A pseudospin-7/2 Bose gas with collision energies 0, 1, 4, 4: bounds for all particle numbers

N bosons share the 8 states of a pseudospin f = 7/2, such as the lowest Landau level of a sphere with 7 vortices. With n_F the number of pairs of total spin F = 1, 3, 5, 7,
H = n₃ + 4 n₅ + 4 n₇.
Bound the ground-state energy E_N for every N, and the energy per pair e = lim 2E_N/N².

Bounds are rounded outwards (lower ones down, upper ones up).

The energy per pair is linear in the fractions x_F of pairs with each F, and any condensate bounds it from above. In one Zeeman state the x_F are squared Clebsch–Gordan coefficients, and the energies are about 4 for |7/2⟩, 4 for |5/2⟩, 3.091 for |3/2⟩ and 2.693 for |1/2⟩. The lowest has x = (4/21, 2/11, 20/91, 175/429). Among all superpositions of two Zeeman states, the following have the two lowest interior minima. The state √p |7/2⟩ + √(1 − p) |−7/2⟩ has 4 p² + 4 (1 − p)² + (73/66) p(1 − p), which is 601/264 ≤ 2.277 at p = 1/2. The state √p |3/2⟩ + √(1 − p) |−1/2⟩ has (34/11) p² + (622/231) (1 − p)² + (326/77) p(1 − p), which is 68329/27566 ≤ 2.479 at p = 133/358. A search over all 8 amplitudes finds nothing below the best of these, so e ≤ 2.277, with x ≈ (0.292, 0.186, 0.022, 0.500).

For k = 1, …, 7, the rank-k multipole's square, N + 2 Σ R_k(F) n_F with the 6j symbol R_k(F) = 8{7/2 7/2 F; 7/2 7/2 k}, isn't negative. So G_k = Σ R_k(F) x_F ≥ −1/(N − 1), which tends to 0. Minimizing over the x_F under such conditions bounds e from below. Start from e ≥ 0 at x₁ = 1, and each time impose the violated one that gains most. Bounds come from the unrounded minima.
1. G₁ = (−59 x₁ − 39 x₃ − 3 x₅ + 49 x₇)/63 is −59/63 there. Imposing G₁ ≥ 0 gives e ≥ 2.185, at x₁ = 49/108 and x₇ = 59/108. In its place, G₃ (which was −0.62) would give 0.605, G₅ (which was −0.048) would give 0.464 and G₆ (which was −0.33) would give 0.392.
2. G₅ = (−143 x₁ − 39 x₃ + 1089 x₅ + 49 x₇)/3003 is −0.0127 there. Imposing G₅ ≥ 0 gives e ≥ 2.250, at x₁ = 7/16, x₅ = 7/208 and x₇ = 55/104. In its place, G₆ (which was −0.15) would give 2.234 and G₃ (which was −0.16) would give 2.234.
3. G₃ = (−143 x₁ + 93 x₃ − 3 x₅ + 49 x₇)/231 is −7/44 there. Imposing G₃ ≥ 0 gives e ≥ 2.276, at x₁ ≈ 0.292, x₃ ≈ 0.186, x₅ ≈ 0.022 and x₇ ≈ 0.500. In its place, G₆ (which was −0.14) would give 2.276.
All 7 now hold. As Σ x_F = 1,
x₃ + 4 x₅ + 4 x₇ = 601/264 + (159/77) G₁ + (845/168) G₅ + (1/6) G₃,
so for every N, (601/264) N(N − 1) − (639/88) N ≤ 2E_N ≤ (601/264) N(N − 1).

The two sides meet: e = 601/264, against a mean of 37/12 over all pair states. So the condensate √(1/2) |7/2⟩ + √(1/2) |−7/2⟩ is a global minimum, and any other also has G₁ = G₃ = G₅ = 0. Unrounded, the best condensate has G₁ = 0, G₂ ≈ 0.47, G₃ = 0, G₄ ≈ 0.071, G₅ = 0, G₆ ≈ 0.0023, G₇ ≈ 0.27.

At finite N, the bounds on E_N are:
N | ≥ (same certificate) | ≥ (linear program at this N) | ≤ (diagonalization) | ≤ (condensate)
6 | 12.3 | 26.0 | 26.7 | 34.2
8 | 34.6 | 52.6 | 53.5 | 63.8
9 | 49.2 | 69.2 | 71.7 | 82.0
12 | 106.6 | 132.5 | 134.8 | 150.3
16 | 215.0 | 248.2 | 252.5 | 273.2